Two-sided bounds for a Dirac particle in the Pöschl–Teller well

In the continuum in two dimensions (ħ = c = 1, unit mass), the radial Dirac equations are G′ + κG/r = (1 + E − V)F and F′ − κF/r = (1 − E + V)G, with V = −1.2 sech²(0.25r). Bound the lowest level above −1 for κ = −1/2, κ = −3/2 and κ = 1/2. Errors are relative to the binding energy 1 − E.

Bounds are rounded outwards (lower ones down, upper ones up). Errors come from the printed numbers.

Eliminating F shows that Q = ∫[(G′ + κG/r)²/(1 + E − V) + (1 − E + V)G²] dr vanishes on an eigenfunction. Its denominator is positive for E > −1, as V ≤ 0. Completing the square with any guess y(r) for −F/G gives Q ≥ ∫(1 + y²)(L − E)G² dr, where L = V + (1 − y² + y′ − 2κy/r)/(1 + y²). So E ≥ inf L. Since Q falls as E rises, any G with Q < 0 at a trial energy under 1 puts a level below it (Talman's minimax). Averages are taken in G². From a simple start, and with coefficients from convex optimization, each step adds the term that does best and can be rounded and proved in interval arithmetic, with near ties going to the shorter formula. A few of the others, picked by rank, are compared with it, using unrounded and uncertified optima. The tables give L at a few radii, the lower bound's error, and the time to round and prove it. Errors are measured from the middle of a validated node count's interval.

Take κ = −1/2.
1. With y = 0.2, L = V + (0.96 + 0.2/r)/1.04 ≥ −0.016, tightest at r ≈ 1.1.
2. Adding r/√(25 + r²) removes 94% of the error. That gain would be 90% as large with r/(25 + r²) and 31% with 1/(0.5 + r). The constant drops out. With y = 0.87r/√(25 + r²), y′ + y/r = 0.87(50 + r²)/(25 + r²)^(3/2) and L ≥ 0.1371, tightest at r ≈ 1.6.
3. Adding r/(5 + r) removes 31% of the error. That gain would be 51% as large with r/(1 + r²) and 2.0% with r e^(−0.2r). With y = r/√(25 + r²) − 0.15r/(5 + r), y′ + y/r = (50 + r²)/(25 + r²)^(3/2) − 0.15(10 + r)/(5 + r)² and L ≥ 0.1399, tightest at r ≈ 0 and 1.8.
4. Adding r e^(−r) removes 66% of the error. That gain would be 80% as large with r/√(0.25 + r²) and 49% with 1/(2 + r). With y = 1.9r/√(25 + r²) − 1.37r/(5 + r) + 0.074r e^(−r), y′ + y/r = 1.9(50 + r²)/(25 + r²)^(3/2) − 1.37(10 + r)/(5 + r)² + 0.074(2 − r)e^(−r) and L ≥ 0.144, tightest at r ≈ 2.3.
A node count gives 0.1460729 < E < 0.1460730.
step | L(0.2) | L(0.69) | L(1.5) | L(2.5) | L(4) | error | time
1 | 0.688 | 0.037 | 0.005 | 0.169 | 0.467 | 19% | 20 ms
2 | 0.1476 | 0.1439 | 0.1372 | 0.1494 | 0.2088 | 1.1% | 70 ms
3 | 0.1430 | 0.1456 | 0.1409 | 0.1459 | 0.1931 | 0.72% | 0.1 s
4 | 0.1511 | 0.1443 | 0.1453 | 0.1442 | 0.1658 | 0.24% | 0.2 s
G = √r e^(−0.6r) has ⟨V⟩ ≈ −0.98683 and ⟨0.6²/(1.182 − V)⟩ ≈ 0.16806, whose sum is below −0.818, so E ≤ 0.182 (4.2%). G = √r e^(−1.26√(r² + 9)) has ⟨V⟩ ≈ −1.01907383 and ⟨(1.26r/√(9 + r²))²/(1.146096 − V)⟩ ≈ 0.16516917, whose sum is below −0.853904, so E ≤ 0.146096 (0.0027%). The Schrödinger equation gives about 0.146990, rest mass included, which these bounds exclude even without the node count.

Take κ = −3/2.
1. With y = 0.3, L = V + (0.91 + 0.9/r)/1.09 ≥ 0.303, tightest at r ≈ 2.0.
2. Adding r/(100 + r²) removes 88% of the error. That gain would be 99% as large with r e^(−0.1r). With y = 0.03 + 13.97r/(100 + r²), y′ + 3y/r = 0.09/r + 27.94(200 + r²)/(100 + r²)² and L ≥ 0.416, tightest at r ≈ 1.8 and 11.
3. Adding r/√(100 + r²) removes 92% of the error. That gain would be 94% as large with e^(−0.1r). The constant drops out. With y = 21.35r/(100 + r²) − 0.545r/√(100 + r²), y′ + 3y/r = 42.7(200 + r²)/(100 + r²)² − 0.545(400 + 3r²)/(100 + r²)^(3/2) and L ≥ 0.4307, tightest at r ≈ 2.2.
A node count gives 0.431956 < E < 0.431957.
step | L(0.7) | L(1.5) | L(2.3) | L(3.5) | L(5) | error | time
1 | 0.850 | 0.339 | 0.317 | 0.465 | 0.664 | 23% | 20 ms
2 | 0.477 | 0.419 | 0.422 | 0.446 | 0.461 | 2.8% | 0.1 s
3 | 0.4347 | 0.4319 | 0.4308 | 0.4329 | 0.4338 | 0.22% | 0.1 s
G = r^(3/2) e^(−0.79r) has ⟨V⟩ ≈ −0.82522 and ⟨0.79²/(1.453 − V)⟩ ≈ 0.27753, whose sum is below −0.547, so E ≤ 0.453 (3.7%). G = r^(3/2) e^(−1.19√(r² + 6.25)) has ⟨V⟩ ≈ −0.8551499 and ⟨(1.19r/√(6.25 + r²))²/(1.43221 − V)⟩ ≈ 0.2873541, whose sum is below −0.56779, so E ≤ 0.43221 (0.045%).

Take κ = 1/2.
1. With y = −0.8/r + 0.3, y′ − y/r = 1.6/r² − 0.3/r and L ≥ 0.283, tightest at r ≈ 2.1.
2. Adding r e^(−0.1r) removes 97% of the error. That gain would be 99% as large with r/(100 + r²). With y = −0.71/r − 0.103 + 0.2096r e^(−0.1r), y′ − y/r = 1.42/r² + 0.103/r − 0.02096r e^(−0.1r) and L ≥ 0.3954, tightest at r ≈ 0.98 and 2.7.
3. Adding r e^(−2r) removes 67% of the error. That gain would be 94% as large with r/(2 + r). With y = −0.755/r − 0.0836 + 0.2065r e^(−0.1r) + 0.147r e^(−2r), y′ − y/r = 1.51/r² + 0.0836/r − 0.02065r e^(−0.1r) − 0.294r e^(−2r) and L ≥ 0.3981, tightest at r ≈ 1.2, 2.6 and 9.3.
A node count gives 0.3994260 < E < 0.3994261.
step | L(0.4) | L(1.2) | L(2.2) | L(3.3) | L(5) | error | time
1 | 0.704 | 0.424 | 0.286 | 0.400 | 0.629 | 19% | 50 ms
2 | 0.4413 | 0.3966 | 0.3967 | 0.3975 | 0.4107 | 0.67% | 0.1 s
3 | 0.3984 | 0.3982 | 0.3984 | 0.3999 | 0.4100 | 0.22% | 0.2 s
G = r^(3/2) e^(−0.8r) has ⟨V⟩ ≈ −0.83136 and ⟨(2/r − 0.8)²/(1.422 − V)⟩ ≈ 0.25258, whose sum is below −0.578, so E ≤ 0.422 (3.8%). G = r^(3/2) e^(−1.31√(r² + 9)) has ⟨V⟩ ≈ −0.85677554 and ⟨(2/r − 1.31r/√(9 + r²))²/(1.399469 − V)⟩ ≈ 0.25624449, whose sum is below −0.600531, so E ≤ 0.399469 (0.0072%).

Without the node counts, the best bounds above put E(−3/2) − E(−1/2) between 0.2846 and 0.2883, and E(1/2) − E(−3/2) between −0.0342 and −0.0312, which fixes the sign of this spin–orbit splitting.